Adding strictly correlated electrons to 7 sites of a triangular lattice

A finite lattice model has any number of electrons, at most one per site. Along two unit vectors at 60°, the sites are A (2,0), B (0,1), C (1,1), D (2,1), E (0,2), F (2,2), G (1,3):

     A
  B C D
   E   F
      G

The softened Coulomb pair energy 180/(r + 2) is rounded to w = 60, 48, 45, 39 at squared distances r² = 1, 3, 4, 7. For 0 ≤ x ≤ 0.9 the mean occupations are ρ = A 0.1 + x, B 0.6, C 0.6, D x, E 0.3, F 0.4, G 0.1 + x. A plan is a mixture of configurations (lists of occupied sites) with these means, and V(x) is the least mean repulsion of any plan.

The pair energies are
   B  C  D  E  F  G
A 48 60 60 45 45 39
B    60 45 60 39 39
C       60 60 48 45
D          48 60 48
E             45 48
F                60

Lower bounds. For a potential u on the sites, let c be the least of repulsion minus summed u over the 128 configurations. Averaging over a plan gives V(x) ≥ c + Σ u_i ρ_i(x), a line of slope u_A + u_D + u_G. Each u below is optimal at the stated x, and a configuration that attains c is in brackets.
1. At x = 0, u = (93, 99, 108, 93, 99, 87, 81) has c = 132 − 279 = −147 (ABF) and Σuρ = 206.1 + 267x, so V ≥ 59.1 + 267x.
2. At x = 0.9, u = (207, 192, 225, 225, 201, 204, 189) has c = 504 − 1038 = −534 (ABCDG) and Σuρ = 431.7 + 621x, so V ≥ −102.3 + 621x.
3. Lines 1 and 2 cross at x ≈ 0.46, where u = (150, 147, 168, 156, 153, 141, 135) has c = 291 − 600 = −309 (ABCG) and Σuρ = 319.8 + 441x, so V ≥ 10.8 + 441x.
4. Lines 1 and 3 cross at x ≈ 0.28, where u = (102, 102, 120, 108, 108, 93, 90) has c = 126 − 294 = −168 (ABG) and Σuρ = 222 + 300x, so V ≥ 54 + 300x.
5. Lines 2 and 3 cross at x ≈ 0.63, where u = (153, 144, 171, 171, 153, 162, 147) has c = 279 − 615 = −336 (ABDG) and Σuρ = 329.7 + 471x, so V ≥ −6.3 + 471x.
6. Lines 1 and 4 cross at x ≈ 0.15, where u = (96, 99, 114, 102, 102, 90, 87) has c = 126 − 282 = −156 (ABG) and Σuρ = 212.7 + 285x, so V ≥ 56.7 + 285x.
7. Lines 3 and 4 cross at x ≈ 0.31, where u = (147, 147, 165, 153, 153, 138, 135) has c = 291 − 594 = −303 (ABCG) and Σuρ = 316.5 + 435x, so V ≥ 13.5 + 435x.
8. Lines 3 and 5 cross at x = 0.57, where u = (150, 144, 168, 159, 150, 150, 141) has c = 279 − 594 = −315 (ABDG) and Σuρ = 321.3 + 450x, so V ≥ 6.3 + 450x.
9. Lines 2 and 5 cross at x = 0.64, where u = (195, 186, 213, 213, 195, 204, 189) has c = 483 − 987 = −504 (ABCFG) and Σuρ = 417.9 + 597x, so V ≥ −86.1 + 597x.
10. Lines 1 and 6 cross at x ≈ 0.13, where u = (93, 99, 108, 96, 102, 90, 84) has c = 132 − 282 = −150 (ABF) and Σuρ = 208.5 + 273x, so V ≥ 58.5 + 273x.
11. Lines 4 and 6 cross at x = 0.18, where u = (99, 99, 117, 105, 105, 93, 90) has c = 126 − 288 = −162 (ABG) and Σuρ = 217.2 + 294x, so V ≥ 55.2 + 294x.
12. Lines 2 and 9 cross at x ≈ 0.68, where u = (201, 186, 219, 219, 195, 204, 189) has c = 483 − 999 = −516 (ABCFG) and Σuρ = 422.1 + 609x, so V ≥ −93.9 + 609x.

Upper bounds. At both ends, and wherever the highest line changes, a plan attains it:
x = 0: 0.3 BF + 0.3 CE + 0.2 BC + 0.1 ABG + 0.1 CF costs 0.3·39 + 0.3·60 + 0.2·60 + 0.1·126 + 0.1·48 = 59.1.
Lines 1 and 10, x = 0.6/6 = 0.1: 0.3 CE + 0.2 ABG + 0.2 BCF + 0.1 BD + 0.1 BF + 0.1 CF costs 0.3·60 + 0.2·126 + 0.2·147 + 0.1·45 + 0.1·39 + 0.1·48 = 85.8.
Lines 10 and 6, x = 1.8/12 = 0.15: 0.3 BCF + 0.25 ABG + 0.2 CE + 0.1 CF + 0.1 DE + 0.05 BD costs 0.3·147 + 0.25·126 + 0.2·60 + 0.1·48 + 0.1·48 + 0.05·45 = 99.45.
Lines 6 and 11, x = 1.5/9 = 1/6: 1/3 BCF + 4/15 ABG + 1/6 CE + 2/15 DE + 1/15 CF + 1/30 CD costs (1/3)·147 + (4/15)·126 + (1/6)·60 + (2/15)·48 + (1/15)·48 + (1/30)·60 = 104.2.
Lines 11 and 4, x = 1.2/6 = 0.2: 0.3 BCF + 0.2 ABG + 0.2 CE + 0.1 AEF + 0.1 BDG + 0.1 CD costs 0.3·147 + 0.2·126 + 0.2·60 + 0.1·135 + 0.1·132 + 0.1·60 = 114.
Lines 4 and 7, x = 40.5/135 = 0.3: 0.3 BCF + 0.2 ABG + 0.2 CDE + 0.1 ACG + 0.1 AEF + 0.1 BDG costs 0.3·147 + 0.2·126 + 0.2·168 + 0.1·144 + 0.1·135 + 0.1·132 = 144.
Lines 7 and 3, x = 2.7/6 = 0.45: 0.25 AEF + 0.25 BCDG + 0.15 ABDG + 0.15 BCF + 0.1 ACG + 0.05 ABCG + 0.05 CDE costs 0.25·135 + 0.25·297 + 0.15·279 + 0.15·147 + 0.1·144 + 0.05·291 + 0.05·168 = 209.25.
Lines 3 and 8, x = 4.5/9 = 0.5: 0.3 BCDG + 0.2 ABDG + 0.2 AEF + 0.1 ACEF + 0.1 ACG + 0.1 BCF costs 0.3·297 + 0.2·279 + 0.2·135 + 0.1·303 + 0.1·144 + 0.1·147 = 231.3.
Lines 8 and 5, x = 12.6/21 = 0.6: 0.3 ABDG + 0.3 ACEF + 0.2 BCDG + 0.1 ABFG + 0.1 CDG costs 0.3·279 + 0.3·303 + 0.2·297 + 0.1·270 + 0.1·153 = 276.3.
Lines 5 and 9, x = 79.8/126 = 19/30: 0.3 ABDG + 7/30 ACEF + 7/30 BCDG + 0.1 ACFG + 1/15 ADEG + 1/30 ABFG + 1/30 BCDF costs 0.3·279 + (7/30)·303 + (7/30)·297 + 0.1·297 + (1/15)·288 + (1/30)·270 + (1/30)·312 = 292.
Lines 9 and 12, x = 7.8/12 = 0.65: 0.3 ABDG + 0.2 ACEF + 0.2 BCDG + 0.1 ACFG + 0.1 ADEG + 0.05 ABCFG + 0.05 BCDF costs 0.3·279 + 0.2·303 + 0.2·297 + 0.1·297 + 0.1·288 + 0.05·483 + 0.05·312 = 301.95.
Lines 12 and 2, x = 8.4/12 = 0.7: 0.2 ABCFG + 0.2 ABDG + 0.2 ADEG + 0.1 ACDG + 0.1 ACEF + 0.1 BCDF + 0.1 BCDG costs 0.2·483 + 0.2·279 + 0.2·288 + 0.1·312 + 0.1·303 + 0.1·312 + 0.1·297 = 332.4.
x = 0.9: 0.3 ABDFG + 0.2 ACDEG + 0.2 ACDG + 0.1 ABCDG + 0.1 ABCFG + 0.1 ABDEG costs 0.3·483 + 0.2·513 + 0.2·312 + 0.1·504 + 0.1·483 + 0.1·480 = 456.6.
Mixing neighbouring plans attains it in between, so V is exact throughout. Its greatest sag below its end-to-end chord is 48.63, and relative to that the largest gap was 64% with 2 lines, 8.3% with 3, 3.6% with 4, 1.8% with 5 or 6, 1.7% with 7 or 8 and 0.62% with 9 to 11.

At a kink two potentials are optimal, so their difference stops a combination of counts n from fluctuating:
x | slope | in every optimal plan
0.1 | 267 → 273 | n(DEFG) = 1
0.15 | 273 → 285 | 2n(CD) + n(AG) = 2
1/6 | 285 → 294 | n(ACDEFG) = 2
0.2 | 294 → 300 | n(ABCDE) = 2
0.3 | 300 → 435 | n(ABCDEFG) = 3
0.45 | 435 → 441 | n(ACDF) = 2
0.5 | 441 → 450 | 3n(F) + 2n(G) + n(D) − n(BE) = 2, and also n(FG) = 1
0.6 | 450 → 471 | 4n(DF) + 2n(G) + n(ACE) = 7, and also n(DF) = 1
19/30 | 471 → 597 | n(ABCDEFG) = 4
0.65 | 597 → 609 | n(ACD) = 2
0.7 | 609 → 621 | n(ABCDE) = 3
For any bias b between 300 and 435, V(x) − bx is least at x = 0.3. Of the slope's overall rise of 354, the kinks where the total number is sharp carry 135 at x = 0.3 (three electrons) and 126 at x = 19/30 (four electrons).